N-representability conditions beyond T1 and T2: the out-of-plane π and unpaired electrons of the triplet [N]N=O with its N1–N2–O angle at 155°

The triplet N₂O (SMILES [N]N=O, with its heavy atoms numbered from the left), with its N1–N2–O angle set to 155°. It lies in the xy plane. Bond lengths in Å: N1–N2 1.20; N2–O 1.23. We keep 6 electrons in 5 localized ROHF/def2-SVP orbitals of the triplet, and freeze the other 16. Filled in the mean field: 1 = pz(O), 2 = πz(N1–N2). Half filled: 3 = π*(N2–O), 4 = p(N1). Empty: 5 = πz*(N1–N2).

H = Σ h_pq E_pq + ½ Σ (pq|rs)(E_pq E_rs − δ_qr E_ps), where E_pq = a_p†a_q + b_p†b_q, and a and b annihilate up and down electrons. Our bounds are for this finite model, defined by these rounded integrals, with h_pq = h_qp, (pq|rs) = (qp|rs) = (rs|pq) and all others zero. All energies are in millihartree.
h11 = −2862, h22 = −2556, h33 = −2771, h44 = −2266, h55 = −2273, h12 = −128, h15 = −60, h25 = 140, h34 = −114
(11|11) = 741, (11|22) = 304, (11|33) = 640, (11|44) = 265, (11|55) = 367, (22|22) = 554, (22|33) = 330, (22|44) = 501, (22|55) = 543, (33|33) = 687, (33|44) = 291, (33|55) = 383, (44|44) = 630, (44|55) = 496, (55|55) = 567
(12|12) = 13, (13|13) = 31, (14|14) = 3, (15|15) = 58, (23|23) = 5, (24|24) = 18, (25|25) = 166, (34|34) = 13, (35|35) = 10, (45|45) = 20
(11|12) = 22, (11|15) = 123, (11|25) = −75, (11|34) = 15, (22|12) = −3, (22|15) = −66, (22|25) = 2, (22|34) = −12, (33|12) = 21, (33|15) = 89, (33|25) = −83, (33|34) = 8, (44|12) = −27, (44|15) = −61, (44|25) = 98, (44|34) = 2, (55|12) = 4, (55|15) = −52, (55|25) = −20, (55|34) = −15
(12|15) = 2, (12|25) = −44, (12|34) = −5, (13|14) = 2, (13|24) = −1, (13|35) = 9, (13|45) = 1, (14|23) = −1, (14|24) = −3, (14|35) = 2, (14|45) = −5, (15|25) = −12, (15|34) = 10, (23|24) = −1, (23|35) = −5, (23|45) = 5, (24|35) = 4, (24|45) = 12, (25|34) = 21, (35|45) = −4

We want a narrow window on the energy E of the lowest triplet. What should we reach for if even the three-index conditions T1 and T2 aren't enough? The variational 2-RDM (two-electron reduced density matrix) lower bound, or bootstrap, is a semidefinite program. Its unknowns are the one- and two-body moments (expectation values), and it minimizes ⟨H⟩ under conditions that the true state meets. The moments that it finds, the minimizer, need not be those of any state. They can be taken real, and averaged over spin rotations and the changes of orbitals' signs that leave H unchanged. For an open shell, averaging over rotations makes the program smaller but the bound weaker. We start with the sum rules ⟨N⟩ = 6, ⟨E_pq N⟩ = 6⟨E_pq⟩ and ⟨S²⟩ = 2, and with ⟨O†O⟩ ≥ 0 for every O that removes two electrons (the P condition), adds two (Q) or moves one (G). Once we have added the three-index conditions, we set a target for the gap. At each step we try several further conditions, and keep the cheapest that meets the target, or else the cheapest that gains at least nine tenths as much as the best.

For orbital 1, say, n1 = E11, m1 = 2 − n1, q1 = n1 − 1, S1 is its spin, and s1 and d1 project on single and double occupation. A configuration lists the number of electrons in each orbital. The upper bound comes from a trial state, here the lowest triplet eigenvector, at −9733.702. Its main configurations, with their weights rounded down, are 22110 94.0%, 20112 3.7%, 21111 1.0%, 12111 0.34%, 11112 0.29%, 02112 0.14%. Numbers are computed in floating point unless they are called proved. Proved bounds are rounded outwards. Unproved energies and gains can be off by 1 in their last digit, as we round them so that they add up. Working uses the printed numbers, an expectation value given without working uses the unrounded moments, and a 0 may be a small number rounded.

P, Q and G give −9756.748, which leaves a gap of 23.046. We show a few of the moments, rounded, in units of 10⁻³. We mostly pick ones that differ a lot from the trial state's, or that a test below depends on.
moment | meaning | trial state | minimizer
d5 | πz*(N1–N2) doubly occupied | 42 | 69
q3 | excess electrons in π*(N2–O) | 2 | 131
s3 | π*(N2–O) singly occupied | 997 | 839
q3q4 | excess electrons in π*(N2–O) times excess electrons in p(N1) | −3 | −110
S3·S4 | spin correlation of π*(N2–O) and p(N1) | 236 | 23
S4·S5 | spin correlation of p(N1) and πz*(N1–N2) | −3 | 52
E43 | an electron from π*(N2–O) to p(N1) | 11 | 269
Against the trial state, the minimizer changes the terms of H that move no electrons by +101.04. Among the others, it saves most on moving an electron from π*(N2–O) to p(N1) (−53.32), then an electron from pz(O) to πz*(N1–N2) (−27.18), then an electron from pz(O) to πz(N1–N2) (−16.65).

Erdahl's T1 condition is ⟨O†O + OO†⟩ ≥ 0 for any sum O of products of three annihilators. The three-body terms cancel. T2 is like T1, but for products of a creator followed by two annihilators. The negative eigenvalues of the whole T1 matrix, over spin orbitals, add up to −275 in those units, with most weight on products of the orbitals 245 (27%), 235 (21%), 344 (9%) and 125 (7%). Those of T2 add up to −640, led by 5†45 (11%), 3†25 (11%), 4†25 (11%) and 5†35 (10%).

To find the numbered tests, we scan thousands of simple inequalities at the minimizer, and pick a few that it breaks, favouring short ones with a large estimated gain.

(1) The spin of p(N1) can couple to πz*(N1–N2) only while that holds one electron, and S4·S5 is −¾ in a singlet and ¼ in a triplet. So S4·S5 ≤ ¼ s5.
⟨¼ s5 − S4·S5⟩ = ¼(109) − 52 = −24.75, which is impossible. The trial state gives 6.7.

(2) X = q3 + q4, the electrons in π*(N2–O) and p(N1) less 2, takes integer values, so X² ≥ X.
⟨X⟩ = ⟨q3 + q4⟩ = 131 + (−23) = 108
⟨X²⟩ = ⟨2 − s3 − s4 + 2 q3q4⟩ = 2000 − 839 − 893 + 2(−110) = 48
⟨½X(X − 1)⟩ = ½(48) − ½(108) = −30, which is impossible. The trial state gives 0.

T2′ extends T2 by letting each of its two squares add its own single annihilators, on any of the same orbitals, to O.
Adding all of T1, which costs 875, leaves 10.900. Adding all of T2′ as well, which costs 10455, leaves 7.775.

Step 1. Together they give −9741.477, which leaves a gap of 7.775. We set a target of 0.4. The unit is now 10⁻⁴.
moment | meaning | trial state | minimizer
s3 | π*(N2–O) singly occupied | 9968 | 8270
S2·S4 | spin correlation of πz(N1–N2) and p(N1) | −3 | 425
S3·S4 | spin correlation of π*(N2–O) and p(N1) | 2364 | −520
S3·S5 | spin correlation of π*(N2–O) and πz*(N1–N2) | 18 | 493
E43 | an electron from π*(N2–O) to p(N1) | 114 | 3365
Against the trial state, the minimizer changes the terms of H that move no electrons by +104.15. Among the others, it saves most on moving an electron from π*(N2–O) to p(N1) (−67.64), then an electron from pz(O) to πz*(N1–N2) (−25.03).

(3) Let T = S3 + S4, the spin of π*(N2–O) and p(N1), and R = S − T. They must couple to spin 1, so T·S = ½(S² + T² − R²) is 0 if T² = 0, and otherwise has these ranges: T² = ¾, −½ to 1; T² = 2, −1 to 2. So 2 + 4 T² − 5 T·S ≥ 0.
⟨T²⟩ = ⟨¾ s3 + ¾ s4 + 2 S3·S4⟩ = ¾(8270) + ¾(8643) + 2(−520) ≈ 11645
⟨T·R⟩ = ⟨S1·S3 + S2·S3 + S3·S5 + S1·S4 + S2·S4 + S4·S5⟩ = 104 + 423 + 493 + 175 + 425 + 450 = 2070
With T·S = T² + T·R, ⟨2 + 4 T² − 5 T·S⟩ = ⟨2 − T² − 5 T·R⟩ = 20000 − 11645 − 5(2070) = −1995, which is impossible. The trial state gives 342. Mixing in 1995/2337 ≈ 85% of the trial state would repair it, so alone it can close at most that much of the gap.

(4) While πz(N1–N2) holds one electron, the other orbitals have spin ½ or 3/2, to make 1 in all. Then S2·S = ½(S² + S2² − (S − S2)²) is 1 or −½. So S2·S ≤ s2.
⟨S2·S⟩ = ⟨¾ s2 + S1·S2 + S2·S3 + S2·S4 + S2·S5⟩ = ¾(1820) + (−23) + 423 + 425 + 316 = 2506
⟨s2 − S2·S⟩ = 1820 − 2506 = −686, which is impossible. The trial state gives 31.

We can ask that a few orbitals have a positive reduced density matrix, with only the electron numbers and spins that the other orbitals can complete. Its higher moments are new unknowns, shared with any other condition on those orbitals. Three-positivity is ⟨O†O⟩ ≥ 0 for every O with terms of degree one and three, with the three-body moments as new unknowns.
A condition's cost is its number of Lagrange multipliers: one for an equation or inequality, and r(r + 1)/2 for each spin block with r rows, which makes 1000 for P, Q and G. Its least eigenvalue is that of its matrix at the current minimizer, in the moments' units, with a row for each distinct product of operators. Its gain is the rise in the bound when we add it and solve again. A density matrix has a row for each allowed state. Higher moments are chosen to make the least eigenvalue as large as possible, even where kept conditions share them.
To search for good orbitals for a type and size of condition, we find its least eigenvalue on up to 20 sets, and try those where it is lowest. Other candidates may just take the orbitals of a numbered test.
condition | cost | least eigenvalue | gain
(3) alone | 1 | – | 2.148
(4) alone | 1 | – | 3.452
density matrix of {3,4,5} | 76 | −169 | 6.674
density matrix of {1,2,3,4} | 361 | −65 | 7.096
density matrix of {1,3,4,5} | 361 | −69 | 7.155
density matrix of {2,3,4,5} | 361 | −92 | 7.159
density matrices of all triples | 760 | −169 | 6.860
three-positivity on {2,3,4,5} | 5732 | −21 | 1.337
We keep the density matrix of {3,4,5}, and the gap falls to 1.101.

Step 2.
moment | meaning | trial state | minimizer
q3 | excess electrons in π*(N2–O) | 24 | 302
s3 | π*(N2–O) singly occupied | 9968 | 9672
S1·S4 | spin correlation of pz(O) and p(N1) | 0 | 55
S2·S3 | spin correlation of πz(N1–N2) and π*(N2–O) | 5 | 56
E43 | an electron from π*(N2–O) to p(N1) | 114 | 400

(5) Let T = S1 + S2, the spin of pz(O) and πz(N1–N2), and R = S − T. They must couple to spin 1, so T·S = ½(S² + T² − R²) is 0 if T² = 0, and otherwise has these ranges: T² = ¾, −½ to 1; T² = 2, −1 to 2. So 4 T² − 3 T·S ≥ 0.
⟨T²⟩ = ⟨¾ s1 + ¾ s2 + 2 S1·S2⟩ = ¾(381) + ¾(319) + 2(−22) = 481
⟨T·R⟩ = ⟨S1·S3 + S1·S4 + S1·S5 + S2·S3 + S2·S4 + S2·S5⟩ = 14 + 55 + 6 + 56 + 23 + 45 = 199
With T·S = T² + T·R, ⟨4 T² − 3 T·S⟩ = ⟨T² − 3 T·R⟩ = 481 − 3(199) = −116, which is impossible. The trial state gives 1.6.

The Brillouin conditions are ⟨[H, E_pq]⟩ = 0, which holds in any eigenstate.
condition | cost | least eigenvalue | gain
(5) alone | 1 | – | 0.115
Brillouin conditions | 10 | – | 0.006
density matrix of {2,3,5} | 76 | −1.2 | 0.034
density matrix of {1,2,3,4} | 361 | −3.0 | 0.471
density matrix of {1,2,3,5} | 361 | −1.8 | 0.598
density matrix of {2,3,4,5} | 361 | −2.6 | 0.485
three-positivity on {2,3,4,5} | 5732 | −9.2 | 0.201
We keep the density matrix of {1,2,3,5}, and the gap falls to 0.503.

Step 3.
moment | meaning | trial state | minimizer
m1 | holes in pz(O) | 110 | 192
q3 | excess electrons in π*(N2–O) | 24 | 88
s3 | π*(N2–O) singly occupied | 9968 | 9898
E21 | an electron from pz(O) to πz(N1–N2) | 250 | 294
E43 | an electron from π*(N2–O) to p(N1) | 114 | 199

condition | cost | least eigenvalue | gain
density matrix of {1,3,4} | 76 | −0.28 | 0.083
density matrix of {1,2,3,4} | 361 | −0.73 | 0.337
density matrix of {1,2,4,5} | 361 | −0.63 | 0.153
density matrix of {2,3,4,5} | 361 | −0.60 | 0.370
three-positivity on {2,3,4,5} | 5732 | −2.4 | 0.183
We keep the density matrix of {2,3,4,5}, and the gap falls to 0.133.

These three additions cost 798, and meet the target. Leaving out each addition in turn would lose 0.000, 0.483 and 0.370. So the density matrix of {3,4,5}, the costliest that the target can spare, could now be dropped, which would save 76 and leave a gap of 0.133. With our additions but without T2′, the gap would be 0.251. For the member of the multiplet with Sz = S, which S₊ annihilates, instead of the average over rotations, P, Q, G, T1 and T2′ alone would leave 0.000.

For the member of the multiplet with Sz = S, which S₊ annihilates, instead of the average over rotations, P, Q and G alone would cost 2795 and leave an energy gap of 0.403.

For the conditions that we kept, the Lagrange multipliers write H as a constant plus terms with nonnegative expectation values (a sum-of-squares certificate, too long to print). Rounding them and the trial state, checking in exact arithmetic and rounding the result outwards proves −9733.836 ≤ E ≤ −9733.701.
Evaluating the certificate in the trial state shows where the remaining gap is, rounded so as to add up: 0.008 in G, 0.081 in all of T2′, 0.002 in the density matrix of {3,4,5}, 0.020 in the density matrix of {1,2,3,5} and 0.022 in the density matrix of {2,3,4,5}. The other conditions have under 0.001 each.